Contact forces on a line: energy bounds for AABB and AAABB with masses 1 : 1

Particles on a continuous line, at zero total momentum, have H = Σpᵢ²/2mᵢ − Σgᵢⱼ δ(xᵢ − xⱼ), with ħ = 1, masses m_A = 1 and m_B = 1, and couplings g_AA = 2, g_AB = 1 and g_BB = 2. Like particles are bosons. Bound the bottom E of the spectrum of AABB and AAABB, and test its stability.

Bounds given as decimals are rounded outwards (lower ones down, upper ones up), and decimal values of ε down. Percentages come from the printed numbers.

Pairs. If the kinetic energy is shared out as Σaᵢⱼpᵢⱼ², with pᵢⱼ conjugate to xᵢ − xⱼ, each attractive pair contributes at least −g²/4a. With μ the reduced mass, the naive a = 1/[2μ(N − 1)], for N particles, drops the pairs' overall motion, and Hall and Post's a = (mᵢ + mⱼ)/(2μΣm) does not. Their optimized version also mixes spectators' momenta into each pᵢⱼ (particles are numbered alphabetically). Percentages are gaps to the best upper bound, relative to its size.
For AABB, the attractive pairs AA, AB and BB get a = (1/3, 1/3, 1/3) and E ≥ −3 + 4 × (−3/4) − 3 = −9 (96%), or a = (1/2, 1/2, 1/2) and E ≥ −2 + 4 × (−1/2) − 2 = −6 (31%). With p₁₂ = (p₁ − p₂)/2, p₁₃ = (p₁ − p₃)/2 + (1/14)p₂ − (1/14)p₄ and p₃₄ = (p₃ − p₄)/2, the shares can be a = (0.71875, 0.38281, 0.71875), rounded down, and E ≥ −5.395 (18%).
For AAABB, the attractive pairs AA, AB and BB get a = (1/4, 1/4, 1/4) and E ≥ 3 × (−4) + 6 × (−1) − 4 = −22 (118%), or a = (2/5, 2/5, 2/5) and E ≥ 3 × (−5/2) + 6 × (−5/8) − 5/2 = −55/4 (36%). With p₁₂ = (p₁ − p₂)/2, p₁₄ = (p₁ − p₄)/2 + (1/10)(p₂ + p₃) and p₄₅ = (p₄ − p₅)/2, the shares can be a = (0.5398, 0.2972, 0.5541), rounded down, and E ≥ −12.41 (23%).

Orderings. Cut space into the orderings of the particles, and split each contact's g into shares y and y′ for the two orderings that meet there. In one ordering, give the particles numbers u that step up by y from left to right. Completing the squares |∂ᵢΨ + 2mᵢuᵢΨ|², with Σmu shifted to 0, absorbs those shares and leaves the energy ε = −2[Σmu² − (Σmu)²/Σm], so E ≥ min ε. One choice is y = g/2. Another is Barta's, 2mᵢuᵢ = −∂ᵢ ln ψ for ψ = exp(−Σκᵢⱼ|xᵢ − xⱼ|) with κ = μg, and then ε is ψ's local energy. Mirror images are counted together.
For AABB, κ = 1 (AA), 1/2 (AB) and 1 (BB).
ordering | ε for y = g/2 | 2mu from ψ | its ε
AABB | −13/2 | −2, 0, 0, 2 | −4
ABAB | −5/2 | −2, −1, 1, 2 | −5
ABBA | −5 | −2, −1, 1, 2 | −5
BAAB | −5 | −2, −1, 1, 2 | −5
Halving is limited by AABB, where u = (0, 1, 3/2, 5/2) and E ≥ −2[19/2 − 5²/4] = −13/2 (42%). Barta's choice is limited by ABAB, and gives E ≥ −5 (9.0%).
For AAABB, κ = 1 (AA), 1/2 (AB) and 1 (BB).
ordering | ε for y = g/2 | 2mu from ψ | its ε
AAABB | −73/5 | −3, −1, 1, 1/2, 5/2 | −35/4
AABAB | −37/5 | −3, −1, −1/2, 2, 5/2 | −41/4
AABBA | −57/5 | −3, −1, −1/2, 3/2, 3 | −43/4
ABAAB | −43/5 | −3, −3/2, 0, 2, 5/2 | −43/4
ABABA | −5 | −3, −3/2, 0, 3/2, 3 | −45/4
BAAAB | −13 | −5/2, −2, 0, 2, 5/2 | −41/4
Halving is limited by AAABB, where u = (0, 1, 2, 5/2, 7/2) and E ≥ −2[47/2 − 9²/5] = −73/5 (45%). Barta's choice is limited by ABABA, and gives E ≥ −45/4 (12%).

Best shares. Maximizing min ε, with y + y′ ≥ g at each contact, is a convex problem, whose solution is rounded here. The last column compares its multipliers with the orderings' probabilities in the best one-term trial state, each rounded so that they add up to 1. For AABB:
ordering | y | ε | probability
AABB | 1, 0.14, 1 | −4.600 | 0.379 / 0.397
ABAB | 0.552, 0.86, 0.552 | −4.597 | 0.305 / 0.301
ABBA | 0.448, 1, 0.448 | −4.595 | 0.158 / 0.151
BAAB | 0.448, 1, 0.448 | −4.595 | 0.158 / 0.151
So E ≥ −4.600, and with six decimals in y, E ≥ −4.5972 (0.19%, 0.1 s).
For AAABB:
ordering | y | ε | probability
AAABB | 1, 1, −0.042, 1 | −10.11 | 0.244 / 0.269
AABAB | 1, 0.372, 1.042, 0.391 | −10.11 | 0.196 / 0.198
AABBA | 1, 0.271, 1, 0.609 | −10.11 | 0.181 / 0.171
ABAAB | 0.765, 0.628, 1, 0.317 | −10.11 | 0.186 / 0.180
ABABA | 0.683, 0.729, 0.729, 0.683 | −10.11 | 0.083 / 0.078
BAAAB | 0.235, 1, 1, 0.235 | −10.11 | 0.110 / 0.104
So E ≥ −10.11, and with six decimals in y, E ≥ −10.103 (0.18%, 0.04 s).

Upper bounds. The state exp(−Σ c × gap between neighbours) is continuous if each rate c depends only on the two groups that the gap separates, and an ordering then has weight Π1/c, as does its mirror image.
For AABB, ψ has c = 2 (A|ABB), 2 (B|AAB), 2 (AA|BB) and 3 (AB|AB), and the weighted mean of its ε gives E ≤ −32/7. Rates (2, 2, 2.2, 2.9) give −4.5808, and a sum of six such terms gives −4.5883 (1.6 s).
For AAABB, ψ has c = 3 (A|AABB), 5/2 (B|AAAB), 4 (AA|ABB), 9/2 (AB|AAB) and 3 (BB|AAA), and the weighted mean of its ε gives E ≤ −10.05. Rates (3, 2.6, 4.1, 4.5, 3.3) give −10.076, and a sum of six such terms gives −10.085 (3.3 s).

Result. The same method bounds the fragments, whose energies are the break-up thresholds. For AABB, −4.5972 ≤ E ≤ −4.5883. The thresholds obey E(BB) + E(AA) ≥ −2.0000, E(AAB) ≥ −1.8832, E(ABB) ≥ −1.8832 and E(AB) + E(AB) ≥ −0.5000, so AABB is stable by at least 2.5. For AAABB, −10.103 ≤ E ≤ −10.085. The thresholds obey E(AAAB) ≥ −5.899, E(AAA) + E(BB) ≥ −5.000, E(AABB) ≥ −4.598 and E(ABB) + E(AA) ≥ −2.884, and the rest are no lower than the last, so AAABB is stable by at least 4.1.